Ground state of a quantum graph with four independent loops and six Dirichlet ends

The wires are AB, AC, BD, CD, CE, EF, EG, GH, GI, HJ, HK, IL, IM, JK, LM, LN, MN, AO, BO, DO, JO, KO, NO of length 1. On each, the Hamiltonian is −d²/dx². At an end marked O, ψ = 0. At the vertices A to N, ψ is continuous and its outgoing slopes add up to zero. Bound the lowest level λ₁.

Bounds are rounded outwards (lower ones down, upper ones up), and the tabulated energies are rounded up. Gaps come from the printed bounds.

The total length is 23, and cutting EF would isolate a part from O, so rearrangement onto an interval with one free end gives λ₁ ≥ π²/2116 ≥ 0.00466.

The torsion function w solves −w″ = 1. Its vertex values, named after the vertices, obey Σ(own − neighbour's)/ℓ = Σℓ/2, summed over a vertex's wires, of lengths ℓ:

6A − 2B − 2C = 3
−2A + 6B − 2D = 3
−2A + 6C − 2D − 2E = 3
−2B − 2C + 6D = 3
−2C + 6E − 2F − 2G = 3
−2E + 2F = 1
−2E + 6G − 2H − 2I = 3
−2G + 6H − 2J − 2K = 3
−2G + 6I − 2L − 2M = 3
−2H + 6J − 2K = 3
−2H − 2J + 6K = 3
−2I + 6L − 2M − 2N = 3
−2I − 2L + 6M − 2N = 3
−2L − 2M + 6N = 3

So (A, B, C, D, E, F, G, H, I, J, K, L, M, N) = (1872, 1574, 3064, 1872, 4470, 4796, 4572, 3264, 5004, 2121, 2121, 4731, 4731, 3480)/652.

wire | ℓ | w, with x from the first end | maximum | ∫w | ∫w²
AB | 1 | 468/163 + 7x/163 − x²/2 | 2.872 at x = 7/163 | 2.726 | 7.450
AC | 1 | 468/163 + 759x/326 − x²/2 | 4.699 at C | 3.869 | 15.246
BD | 1 | 787/326 + 156x/163 − x²/2 | 2.872 at x = 156/163 | 2.726 | 7.450
CD | 1 | 766/163 − 433x/326 − x²/2 | 4.699 at C | 3.869 | 15.246
CE | 1 | 766/163 + 433x/163 − x²/2 | 6.856 at E | 5.861 | 34.740
EF | 1 | 2235/326 + x − x²/2 | 7.356 at F | 7.189 | 51.706
EG | 1 | 2235/326 + 107x/163 − x²/2 | 7.071 at x = 107/163 | 7.017 | 49.247
GH | 1 | 1143/163 − 491x/326 − x²/2 | 7.012 at G | 6.093 | 37.456
GI | 1 | 1143/163 + 379x/326 − x²/2 | 7.675 at I | 7.427 | 55.197
HJ | 1 | 816/163 − 817x/652 − x²/2 | 5.006 at H | 4.213 | 18.006
HK | 1 | 816/163 − 817x/652 − x²/2 | 5.006 at H | 4.213 | 18.006
IL | 1 | 1251/163 + 53x/652 − x²/2 | 7.678 at x = 53/652 | 7.549 | 57.001
IM | 1 | 1251/163 + 53x/652 − x²/2 | 7.678 at x = 53/652 | 7.549 | 57.001
JK | 1 | 2121/652 + x/2 − x²/2 | 3.378 at x = 1/2 | 3.336 | 11.133
LM | 1 | 4731/652 + x/2 − x²/2 | 7.381 at x = 1/2 | 7.339 | 53.869
LN | 1 | 4731/652 − 925x/652 − x²/2 | 7.256 at L | 6.380 | 41.014
MN | 1 | 4731/652 − 925x/652 − x²/2 | 7.256 at M | 6.380 | 41.014
AO | 1 | 468/163 − 773x/326 − x²/2 | 2.871 at A | 1.519 | 2.995
BO | 1 | 787/326 − 312x/163 − x²/2 | 2.414 at B | 1.290 | 2.152
DO | 1 | 468/163 − 773x/326 − x²/2 | 2.871 at D | 1.519 | 2.995
JO | 1 | 2121/652 − 1795x/652 − x²/2 | 3.253 at J | 1.710 | 3.807
KO | 1 | 2121/652 − 1795x/652 − x²/2 | 3.253 at K | 1.710 | 3.807
NO | 1 | 870/163 − 1577x/326 − x²/2 | 5.337 at N | 2.752 | 9.949

For a positive function, the least value of −w″/w is a lower bound (Barta), so λ₁ ≥ 1/max w ≥ 0.1302. As a trial state, w gives λ₁ ≤ ∫w/∫w² ≈ 104.24/596.49, at most 0.1748.

Grounding one more vertex (ψ = 0 there) gives a lowest level of at most λ₂. The new torsion function peaks at 7.275 for A, 7.441 for B, 6.570 for C, 7.275 for D, 5.511 for E, 6.416 for F, 31/8 for G, 5.892 for H, 79/17 for I, 6.886 for J, 6.886 for K, 5.512 for L, 5.512 for M and 188/31 for N. With G grounded it has A = 45/23, B = 83/46, C = 59/23, D = 45/23, E = 105/46, F = 64/23, H = 3/2, I = 3, J = 3/2, K = 3/2, L = 15/4, M = 15/4, N = 3 and peaks on LM, so Barta gives λ₂ ≥ 0.258.

With more digits, the energy of w is 104.236/596.487 ≈ 0.17475, and its variance is 23/596.487 − 0.17475² ≈ 0.008022. Temple's bound is 0.17475 − 0.008022/(0.258 − 0.17475), so λ₁ ≥ 0.0783, no better than Barta's 0.1302. Each further step solves −v″ = w and replaces w by v. The table gives its energy and variance, and Temple's bound both with λ₂ ≥ 0.258 and with λ₂ ≥ 0.388, which an exact count of levels proves.

step | upper | variance | lower, with 0.258 | with 0.388 | smaller gap/upper | time so far
1 | 0.1748 | 0.008022 | 0.0783 | 0.1371 | 22% | <1 ms
2 | 0.16621 | 0.000303 | 0.1629 | 0.1648 | 0.85% | 3 ms
3 | 0.16538 | 3.8×10⁻⁵ | 0.16496 | 0.16520 | 0.11% | 7 ms
4 | 0.165243 | 6.33×10⁻⁶ | 0.165174 | 0.165214 | 0.018% | 10 ms